A nuclear rotor with a frozen quasiparticle at spin 21/2: bounds from sums of squares

A rigid core with rotational constants a_k = 2, 3, 5 carries a fixed angular momentum j = (0, 0, 9/2). Its energy is Σ a_k (S_k − j_k)², less the constant 101.25. On the 22 states of S = 21/2, with [S_x, S_y] = iS_z,
H = 2 S_x² + 3 S_y² + 5 S_z² − 45 S_z.
Bound the lowest eigenvalue E.

Bounds are rounded outwards (lower ones down, upper ones up). Gaps and percentages come from the printed numbers, unless stated otherwise.

A coherent state along the unit vector n has ⟨S_x²⟩ = 105 n_x² + 5.25, so ⟨H⟩ = 210 n_x² + 315 n_y² + 525 n_z² − 472.5 n_z + 52.5. At n = (0.66, 0, √0.5644), E ≤ 85.314. At the unrounded minimum the curvatures of ⟨H⟩/S are 20.00 and 26.25, so harmonic fluctuations would lower its 85.3125 by (√26.25 − √20.00)²/4, to 85.2064 (uncertified). With m the projection on the unrounded best n, the states m = 19/2 and 17/2 lie 23.1 and 47.3 above m = 21/2, and |⟨21/2|H|17/2⟩| ≈ 2.26. Mixing m ≥ 17/2 gives E ≤ 85.1950, m ≥ 13/2 gives E ≤ 85.1743, m ≥ 5/2 gives E ≤ 85.1741 and m ≥ −11/2 gives E ≤ 85.1726.

Berezin–Lieb. H is an integral over coherent-state projectors, which resolve the identity, of a function found by S_x → 11.5 n_x and S_x² → 11.5·12 n_x² − 5.75. So E is at least that function's minimum on the sphere. The function is 276 n_x² + 414 n_y² + 690 n_z² − 517.5 n_z − 57.5. Adding −276 (n² − 1) and completing squares, E ≥ −57.5 + 276 − 258.75²/414 ≥ 56.781.

Real squares. Adding −2 times the Casimir S_x² + S_y² + S_z² = 120.75 gives H − 241.5 = S_y² + 3 S_z² − 45 S_z. Completing each square, E ≥ 241.5 − 22.5²/3 ≥ 72.750. Equality would need the sharp values S_y = 0 and S_z = 7.5, against ΔS_x ΔS_y ≥ |⟨S_z⟩|/2 = 3.75.

Complex squares are positive too, and bring in the commutators:
A = 0.0035 S_x + 0.059 iS_y, A†A = 0.00001225 S_x² + 0.003481 S_y² − 0.0002065 S_z,
B = 3.0035 S_z − 22.4705, B†B = 9.02101225 S_z² − 134.9802935 S_z + 504.92337025.
With −1.9965 times the Casimir,
H − 241.077375 = 0.0035 S_x² + 1.0035 S_y² + 3.0035 S_z² − 45 S_z = A†A/0.0035 + B†B/3.0035 + r S_y² − 22.4705²/3.0035,
where r = 1.0035 − 0.059²/0.0035 ≈ 0.0089 > 0. So E ≥ 241.077375 − 22.4705²/3.0035 ≥ 72.965.

Diagonalization gives E ≤ 85.162063, which is about 0.150 below the best coherent state's 85.3125. Gaps are shares of that 0.150. The ground state's unrounded moments give ⟨A†A/0.0035⟩ ≈ 5.8, ⟨B†B/3.0035⟩ ≈ 6.4 and ⟨r S_y²⟩ ≈ 0.054. The harmonic estimate is too high by 30%. The best sums of squares of polynomials of degree d in the spin give these bounds, beside the (uncertified) moments of their dual solutions. Each row has its own certificate, which isn't printed, so d = 1 can beat the rounded squares above.
d | operators | E ≥ | gap | ⟨S_x²⟩ | ⟨S_y²⟩ | ⟨S_z²⟩ | ⟨S_z⟩ | time
1 | 4 | 72.967772 | 8130% | 64.55 | 0.22 | 55.98 | 7.48 | 20 ms
2 | 9 | 84.993244 | 113% | 51.34 | 6.50 | 62.91 | 7.82 | 60 ms
3 | 16 | 85.145186 | 11% | 51.28 | 6.05 | 63.42 | 7.84 | 0.2 s
4 | 25 | 85.161984 | 0.053% | 51.34 | 6.08 | 63.33 | 7.83 | 0.4 s
exact | – | 85.162062 | – | 51.34 | 6.09 | 63.33 | 7.83 | –

For other spins, with the linear terms multiplied by S/10.5, the energy, that scale and each method's gap are below. The row S = 21/2 uses the figures above, and the others unrounded ones.
S | E ≤ | scale | Berezin–Lieb | real squares | d = 1 | d = 2
5/2 | 10.340 | 0.203 | 4050% | 1187% | 1117% | ≤0.01%
5 | 27.317 | 0.166 | 8806% | 3358% | 3247% | 4.6%
21/2 | 85.163 | 0.150 | 18921% | 8275% | 8130% | 113%
21 | 274.164 | 0.373 | 14502% | 6737% | 6674% | 32%
42 | 962.624 | 0.846 | 12480% | 5983% | 5954% | 10%